A sum of squares for spinless fermions on a tree of six sites

The c are fermion operators, and n = c†c. There are N particles. Enclose the lowest eigenvalue E₀ of
  (a) H = −n₁n₂ − n₂n₃ − n₃n₄ − n₃n₅ − n₃n₆ − (c†₁c₂ + c†₂c₃ + c†₃c₄ + c†₃c₅ + c†₃c₆ + h.c.); N = 3
  (b) H = −2n₁n₂ − 2n₂n₃ − 2n₃n₄ − 2n₃n₅ − 2n₃n₆ − (c†₁c₂ + c†₂c₃ + c†₃c₄ + c†₃c₅ + c†₃c₆ + h.c.); N = 3

Bounds are rounded outwards (lower ones down, upper ones up). Unless stated otherwise, percentages come from the rounded numbers as printed.

(a) The aim is to write the energy as a constant plus squares A†A, whose means cannot be negative. H is unchanged by complex conjugation and the site permutations (4 5 6) and (4 5). Average the ground state over the group that these generate, and write ≃ between operators that then have equal means. Then H ≃ −2c†₁c₂ − 2c†₂c₃ − 6c†₃c₄ − n₁n₂ − n₂n₃ − 3n₃n₄. Take
  A₁ = 2c₂ − 7c₃ + 3c₄ + 4c₅ + 3c₆ + 6n₅c₃
    A₁†A₁ = 4n₂ + 49n₃ + 9n₄ + 16n₅ + 9n₆ − 48n₃n₅ − (14c†₂c₃ − 6c†₂c₄ − 8c†₂c₅ − 6c†₂c₆ + 21c†₃c₄ + 28c†₃c₅ + 21c†₃c₆ − 12c†₄c₅ − 9c†₄c₆ − 12c†₅c₆ − 12n₅c†₂c₃ − 18n₅c†₃c₄ − 18n₅c†₃c₆ + h.c.) ≃ 4n₂ + 49n₃ + 34n₄ − 28c†₂c₃ + 40c†₂c₄ − 140c†₃c₄ + 66c†₄c₅ − 48n₃n₄ + 24n₄c†₂c₃ + 72n₄c†₃c₅
  A₂ = 2c†₂ + 5c†₃ + 3c†₄ + 4c†₅ + 3c†₆ + 6n₅c†₃
    A₂†A₂ = 63 − 4n₂ − 25n₃ − 9n₄ + 80n₅ − 9n₆ − 96n₃n₅ − (10c†₂c₃ + 6c†₂c₄ + 8c†₂c₅ + 6c†₂c₆ + 15c†₃c₄ + 44c†₃c₅ + 15c†₃c₆ + 12c†₄c₅ + 9c†₄c₆ + 12c†₅c₆ + 12n₅c†₂c₃ + 18n₅c†₃c₄ + 18n₅c†₃c₆ + h.c.) ≃ 63 − 4n₂ − 25n₃ + 62n₄ − 20c†₂c₃ − 40c†₂c₄ − 148c†₃c₄ − 66c†₄c₅ − 96n₃n₄ − 24n₄c†₂c₃ − 72n₄c†₃c₅
  A₃ = 6n₂ − 3c†₂c₃ + n₁n₂ − 6n₂n₃
    A₃†A₃ = 36n₂ + 9n₃ + 13n₁n₂ − 45n₂n₃ − 12n₁n₂n₃ − (18c†₂c₃ + 3n₁c†₂c₃ + h.c.) ≃ 36n₂ + 9n₃ − 36c†₂c₃ + 13n₁n₂ − 45n₂n₃ − 6n₁c†₂c₃ − 12n₁n₂n₃
  A₄ = 6 − 4n₁ − 8c†₂c₁ − c†₃c₂ (a G condition, as squares of one-body operators are called)
    A₄†A₄ = 36 + 32n₁ + n₂ − 64n₁n₂ − n₂n₃ − (48c†₁c₂ + 6c†₂c₃ − 4n₁c†₂c₃ + h.c.) ≃ 36 + 32n₁ + n₂ − 96c†₁c₂ − 12c†₂c₃ − 64n₁n₂ − n₂n₃ + 8n₁c†₂c₃
  (Σn − 3) ≃ −3 + n₁ + n₂ + n₃ + 3n₄, whose mean is 0
Let W = A₁†A₁ + A₂†A₂ + A₃†A₃ + A₄†A₄ − 32(Σn − 3), and compare it with the energy term by term:
operator | coefficient in W | in 48H
c†₁c₂ | −96 | −96
c†₂c₃ | −28 − 20 − 36 − 12 = −96 | −96
c†₃c₄ | −140 − 148 = −288 | −288
n₁n₂ | 13 − 64 = −51 | −48
n₂n₃ | −45 − 1 = −46 | −48
n₃n₄ | −48 − 96 = −144 | −144
n₂ | 4 − 4 + 36 + 1 − 32 = 5 | 0
c†₂c₄ | 40 − 40 = 0 | 0
n₄c†₂c₃ | 24 − 24 = 0 | 0
n₃ | 49 − 25 + 9 − 32 = 1 | 0
n₄ | 34 + 62 − 32·3 = 0 | 0
c†₄c₅ | 66 − 66 = 0 | 0
n₄c†₃c₅ | 72 − 72 = 0 | 0
n₁c†₂c₃ | −6 + 8 = 2 | 0
n₁n₂n₃ | −12 | 0
n₁ | 32 − 32 = 0 | 0
1 | 63 + 36 − 32·(−3) = 195 | 0
So 48H ≃ W − 195 − 5n₂ − n₃ + 3n₁n₂ − 2n₂n₃ − 2n₁c†₂c₃ + 12n₁n₂n₃. As ⟨W⟩ ≥ 0 and products of n's have means in [0, 1] and the other terms in [−½, ½], E₀ ≥ (−195 − 5 − 1 − 2 − 1)/48 = −17/4 = −4.25.

For an upper bound, fill the orthogonal orbitals (−3, −3, 3, 2, 2, 2), (2, 4, 4, 1, 1, 1) and (0, 0, 0, 2, −1, −1). Then γᵢⱼ = ⟨c†ᵢcⱼ⟩ is the sum of vᵢvⱼ/|v|² over the orbitals v, so γ₁₁ = 1/3, γ₂₂ = γ₃₃ = 25/39, γ₄₄ = 31/39, γ₅₅ = γ₆₆ = 23/78, γ₁₂ = 17/39, γ₂₃ = 7/39, γ₃₄ = γ₃₅ = γ₃₆ = 10/39. By Wick's theorem, ⟨nᵢnⱼ⟩ = γᵢᵢγⱼⱼ − γᵢⱼ², so ⟨n₁n₂⟩ = 4/169, ⟨n₂n₃⟩ = 64/169, ⟨n₃n₄⟩ = 75/169, ⟨n₃n₅⟩ = ⟨n₃n₆⟩ = 125/1014. This gives −2·(17/39) − 2·(7/39) − 6·(10/39) = −36/13 from the hopping and −4/169 − 64/169 − 75/169 − 2·(125/1014) = −554/507 from the interaction. So ⟨H⟩ = −1958/507 ≤ −3.8619.

Hence −4.25 ≤ E₀ ≤ −3.8619, a gap of 14% of the energy that the trial state gains by hopping (2.769). Numerically (uncertified) E₀ ≈ −3.8853, so the lower bound has 94% of the slack. Of the unrounded lower bound's slack in the ground state, in shares rounded to add up, the squares in turn hold 31%, 12%, 21%, 11%, and the leftover terms 25%.

(b) Average as before. Then H ≃ −2c†₁c₂ − 2c†₂c₃ − 6c†₃c₄ − 2n₁n₂ − 2n₂n₃ − 6n₃n₄. Take
  A₁ = c₂ − c₃ + n₂c₃ − n₃c₂
    A₁†A₁ = n₂ + n₃ − 2n₂n₃ − (c†₂c₃ + h.c.) ≃ n₂ + n₃ − 2c†₂c₃ − 2n₂n₃
  A₂ = 3c†₄ + 3c†₅ + 3c†₆ − 3n₃c†₄ − 3n₃c†₆ + 5n₅c†₃
    A₂†A₂ = 27 − 18n₃ − 9n₄ + 16n₅ − 9n₆ + 9n₃n₄ − 25n₃n₅ + 9n₃n₆ − (15c†₃c₅ + 9c†₄c₅ + 9c†₄c₆ + 9c†₅c₆ − 9n₃c†₄c₅ − 9n₃c†₄c₆ − 9n₃c†₅c₆ + h.c.) ≃ 27 − 18n₃ − 2n₄ − 30c†₃c₄ − 54c†₄c₅ − 7n₃n₄ + 54n₃c†₄c₅
  A₃ = 8n₁ − 5c†₁c₂ − 8n₁n₂
    A₃†A₃ = 64n₁ + 25n₂ − 89n₁n₂ − (40c†₁c₂ + h.c.) ≃ 64n₁ + 25n₂ − 80c†₁c₂ − 89n₁n₂
  A₄ = 9n₃ − 8n₆ − 3c†₃c₄ − 18c†₃c₆ + 3c†₆c₃ + n₃n₅
    A₄†A₄ = 90n₃ + 9n₄ + 388n₆ − 9n₃n₄ + 19n₃n₅ − 477n₃n₆ − 16n₃n₅n₆ − (27c†₃c₄ + 186c†₃c₆ − 54c†₄c₆ + 54n₃c†₄c₆ + 3n₅c†₃c₄ + 18n₅c†₃c₆ − 24n₆c†₃c₄ + h.c.) ≃ 90n₃ + 397n₄ − 426c†₃c₄ + 108c†₄c₅ − 467n₃n₄ − 108n₃c†₄c₅ + 6n₄c†₃c₅ − 16n₃n₄n₅
  (Σn − 3) ≃ −3 + n₁ + n₂ + n₃ + 3n₄, whose mean is 0
Let W = 80A₁†A₁ + 2A₂†A₂ + 2A₃†A₃ + A₄†A₄ − 131(Σn − 3):
operator | in W | in 80H
c†₁c₂ | 2·(−80) = −160 | −160
c†₂c₃ | 80·(−2) = −160 | −160
c†₃c₄ | 2·(−30) − 426 = −486 | −480
n₁n₂ | 2·(−89) = −178 | −160
n₂n₃ | 80·(−2) = −160 | −160
n₃n₄ | 2·(−7) − 467 = −481 | −480
n₂ | 80 + 2·25 − 131 = −1 | 0
n₃ | 80 + 2·(−18) + 90 − 131 = 3 | 0
n₄ | 2·(−2) + 397 − 131·3 = 0 | 0
c†₄c₅ | 2·(−54) + 108 = 0 | 0
n₃c†₄c₅ | 2·54 − 108 = 0 | 0
n₁ | 2·64 − 131 = −3 | 0
n₄c†₃c₅ | 6 | 0
n₃n₄n₅ | −16 | 0
1 | 2·27 − 131·(−3) = 447 | 0
So 80H ≃ W − 447 + 3n₁ + n₂ − 3n₃ + 6c†₃c₄ + 18n₁n₂ + n₃n₄ − 6n₄c†₃c₅ + 16n₃n₄n₅. Thus E₀ ≥ (−447 − 3 − 3 − 3)/80 = −57/10 = −5.7.

For an upper bound, take the state (unnormalized; a ket lists its sites' occupations, and its own creation operators stand in the order of those sites):
  |110100⟩ + 3|101100⟩ − 2|101010⟩ − 2|100110⟩ − |100101⟩ + 7|011100⟩ − 5|011010⟩ − 2|011001⟩ − 3|010110⟩ − 2|010101⟩ − 2|001110⟩ − 2|001101⟩ on sites 1, 2, 3, 4, 5 and 6, with ⟨c†₁c₂⟩ = 39/118, ⟨c†₂c₃⟩ = 13/118, ⟨c†₃c₄⟩ = 23/118, ⟨c†₃c₅⟩ = 27/118, ⟨c†₃c₆⟩ = 17/118, ⟨n₁n₂⟩ = 1/118, ⟨n₂n₃⟩ = 39/59, ⟨n₃n₄⟩ = 33/59, ⟨n₃n₅⟩ = 33/118, ⟨n₃n₆⟩ = 4/59
This gives −2·(39/118) − 2·(13/118) − 2·(23/118) − 2·(27/118) − 2·(17/118) = −119/59 from the hopping and −2·(1/118) − 2·(39/59) − 2·(33/59) − 2·(33/118) − 2·(4/59) = −186/59 from the interaction. So ⟨H⟩ = −305/59 ≤ −5.1694.

Hence −5.7 ≤ E₀ ≤ −5.1694, a gap of 26% of the energy that the trial state gains by hopping (2.017). Numerically E₀ ≈ −5.2517, so the lower bound has 84% of the slack. The squares hold 16%, 11%, 5%, 42%, and the leftover terms 26%.